Ground-state bootstrap of a tetrahedron of quartic oscillators

On the whole of ℝ⁴, with ħ = 1, H = ½(p_x² + p_y² + p_z² + p_w²) + V and
  V = 0.5(x⁴ + y⁴ + z⁴ + w⁴) + 0.5[(x − y)² + (x − z)² + (y − z)²] + 0.25(xw + yw + zw).
Bound the ground energy E₀ on both sides.

Bounds, including derived ones, are rounded outwards (lower ones down, upper ones up). Widths, growth factors and percentages come from the printed numbers, and keep two significant digits.

Expanded, V = 0.5x⁴ + 0.5y⁴ + 0.5z⁴ + 0.5w⁴ + x² − xy − xz + 0.25xw + y² − yz + 0.25yw + z² + 0.25zw. The ground state is invariant under (x, y, z, w) → (−x, −y, −z, −w), (y, z) → (z, y) and (x, y) → (y, x). The partial derivatives of V are
  V_x = 2x³ + 2x − y − z + 0.25w
  V_y = 2y³ − x + 2y − z + 0.25w
  V_z = 2z³ − x − y + 2z + 0.25w
  V_w = 2w³ + 0.25x + 0.25y + 0.25z
Stationarity, ⟨[H, O]⟩ = 0, gives
  O = xp_x: ⟨p_x²⟩ = 2⟨x⁴⟩ + 2⟨x²⟩ − ⟨xy⟩ − ⟨xz⟩ + 0.25⟨xw⟩
  O = wp_w: ⟨p_w²⟩ = 2⟨w⁴⟩ + 0.25⟨xw⟩ + 0.25⟨yw⟩ + 0.25⟨zw⟩
  O = xp_w − wp_x: −2⟨x³w⟩ + 2⟨xw³⟩ + 0.25⟨x²⟩ + 0.25⟨xy⟩ + 0.25⟨xz⟩ − 2⟨xw⟩ + ⟨yw⟩ + ⟨zw⟩ − 0.25⟨w²⟩ = 0
  O = yp_w − wp_y: −2⟨y³w⟩ + 2⟨yw³⟩ + 0.25⟨xy⟩ + ⟨xw⟩ + 0.25⟨y²⟩ + 0.25⟨yz⟩ − 2⟨yw⟩ + ⟨zw⟩ − 0.25⟨w²⟩ = 0
  O = zp_w − wp_z: −2⟨z³w⟩ + 2⟨zw³⟩ + 0.25⟨xz⟩ + ⟨xw⟩ + 0.25⟨yz⟩ + ⟨yw⟩ + 0.25⟨z²⟩ − 2⟨zw⟩ − 0.25⟨w²⟩ = 0
So E₀ = ⟨ε⟩, with ε = 1.5x⁴ + 1.5y⁴ + 1.5z⁴ + 1.5w⁴ + 2x² − 2xy − 2xz + 0.5xw + 2y² − 2yz + 0.5yw + 2z² + 0.5zw.

Every state has ⟨O†O⟩ ≥ 0, and the ground state also has ⟨O†[H, O]⟩ ≥ 0, as O cannot lower its energy. For O = ∂_x + W, with a polynomial W, these are ⟨P⟩ ≥ 0 and ⟨N⟩ ≥ 0, where
  P = xV_x + W² − W_x, N = ½V_xx − 2WV_x + 0.5|∇W|², and likewise in the other variables.

From below:
  O = ∂_x + 1.6x − 0.4y − 0.4z + 0.1w: P₁ = 2x⁴ + 4.56x² − 2.28xy − 2.28xz + 0.57xw + 0.16y² + 0.32yz − 0.08yw + 0.16z² − 0.08zw + 0.01w² − 1.6
  O = ∂_y − 0.4x + 1.6y − 0.4z + 0.1w: P₂ = 2y⁴ + 0.16x² − 2.28xy + 0.32xz − 0.08xw + 4.56y² − 2.28yz + 0.57yw + 0.16z² − 0.08zw + 0.01w² − 1.6
  O = ∂_z − 0.4x − 0.4y + 1.6z + 0.1w: P₃ = 2z⁴ + 0.16x² + 0.32xy − 2.28xz − 0.08xw + 0.16y² − 2.28yz − 0.08yw + 4.56z² + 0.57zw + 0.01w² − 1.6
  O = ∂_w + 0.1x + 0.1y + 0.1z + w: P₄ = 2w⁴ + 0.01x² + 0.02xy + 0.02xz + 0.45xw + 0.01y² + 0.02yz + 0.45yw + 0.01z² + 0.45zw + w² − 1
  ε − 0.5P₁ − 0.5P₂ − 0.5P₃ − 0.5P₄ = 0.5x⁴ + 0.5y⁴ + 0.5z⁴ + 0.5w⁴ − 0.445x² + 0.11xy + 0.11xz + 0.07xw − 0.445y² + 0.11yz + 0.07yw − 0.445z² + 0.07zw − 0.515w² + 2.9
This is 2.37 plus a sum of squares, whose exact Gram matrix has size 11.
Hence E₀ ≥ 2.37.

From above:
  O = ∂_x + 2.3x: N₅ = −9.2x⁴ − 6.2x² + 4.6xy + 4.6xz − 1.15xw + 3.645
  O = ∂_y + 2.3y: N₆ = −9.2y⁴ + 4.6xy − 6.2y² + 4.6yz − 1.15yw + 3.645
  O = ∂_z + 2.3z: N₇ = −9.2z⁴ + 4.6xz + 4.6yz − 6.2z² − 1.15zw + 3.645
  O = ∂_w + 2.2w: N₈ = −8.8w⁴ − 1.1xw − 1.1yw − 1.1zw + 3w² + 2.42
  −ε − 0.22N₅ − 0.22N₆ − 0.22N₇ − 0.23N₈ = 0.524x⁴ + 0.524y⁴ + 0.524z⁴ + 0.524w⁴ − 0.636x² − 0.024xy − 0.024xz + 0.006xw − 0.636y² − 0.024yz + 0.006yw − 0.636z² + 0.006zw − 0.69w² − 2.9623
This is −3.86 plus a sum of squares, whose exact Gram matrix has size 11.
Hence E₀ ≤ 3.86.

Give weight 1 to x, y, z and w and weight 2 to each momentum. Both conditions, for all O up to a total weight, and stationarity, for products of two such O, form a semidefinite program in the moments. Its least and greatest ⟨H⟩ bound E₀, and its duals are checked exactly. The width between the bounds is relative to the zero-point energy, E₀ − min V ≈ 3.05.

constraints | free moments | lower | upper | width | seconds
⟨V⟩ with position moments only | 15 | −0.0812 | none | — | 0.03
weight 2, without ⟨O†[H, O]⟩ ≥ 0 | 14 | 2.50 | none | — | 0.04
weight 2 (19 operators) | 14 | 2.50 | 3.73 | 0.40 | 0.06
weight 3 (55 operators) | 42 | 2.9623 | 3.007 | 0.015 | 0.4
weight 4 (140 operators) | 101 | 2.965518 | 2.96603 | 1.7×10⁻⁴ | 6

Trial states give E₀ ≤ 3.047 (Hartree product) and E₀ ≤ 2.965534 (15 oscillator states a variable). The bootstrap's upper bound passes the first at weight 3.

With constraints left out at weight 3, each bound's distance from the opposite end of the best interval, [2.965518, 2.965534], grows by the factor in brackets:

restriction | lower | upper
no O above weight 2 mixes variables | 2.9590 (×2.0) | 3.022 (×1.4)
⟨O†O⟩ only without momenta | 1.52 (×450) | 3.57 (×15)
⟨O†[H, O]⟩ ≥ 0 only to weight 2, stationarity kept | 2.50 (×140) | 3.73 (×18)
⟨O†O⟩ only to weight 2 | 2.50 (×140) | 3.73 (×18)
no O of weight 3 acts on w | 2.80 (×51) | 3.24 (×6.6)

The same constraints bound other means. The further columns are uncertified.

mean of | certified at weight 3 | a loose optimum at weight 2, without ⟨O†[H, O]⟩ ≥ 0 | Hartree product state
x² | [0.2840, 0.2933] | 0.38 | 0.27
w² | [0.351, 0.376] | 0.53 | 0.36
xy | [0.0529, 0.0612] | 0.13 | 0 within 10⁻⁴
zw | [−0.036, −0.020] | −0.085 | 0 within 10⁻⁴
x⁴ | [0.2348, 0.2446] | 0.15 | 0.20
p_x² | [0.930, 0.943] | 0.79 | 0.94

The covariance of x and y is in [0.0529, 0.0612], so they are correlated. The variance of w is at least 0.351, so the dipole sum rule makes its polarizability at least 4 × 0.351² ≥ 0.492. A Gaussian with variances 0.26, 0.26, 0.26 and 0.35 gives E₀ ≤ 3.068, above the best upper bound by 3.4% of the zero-point energy.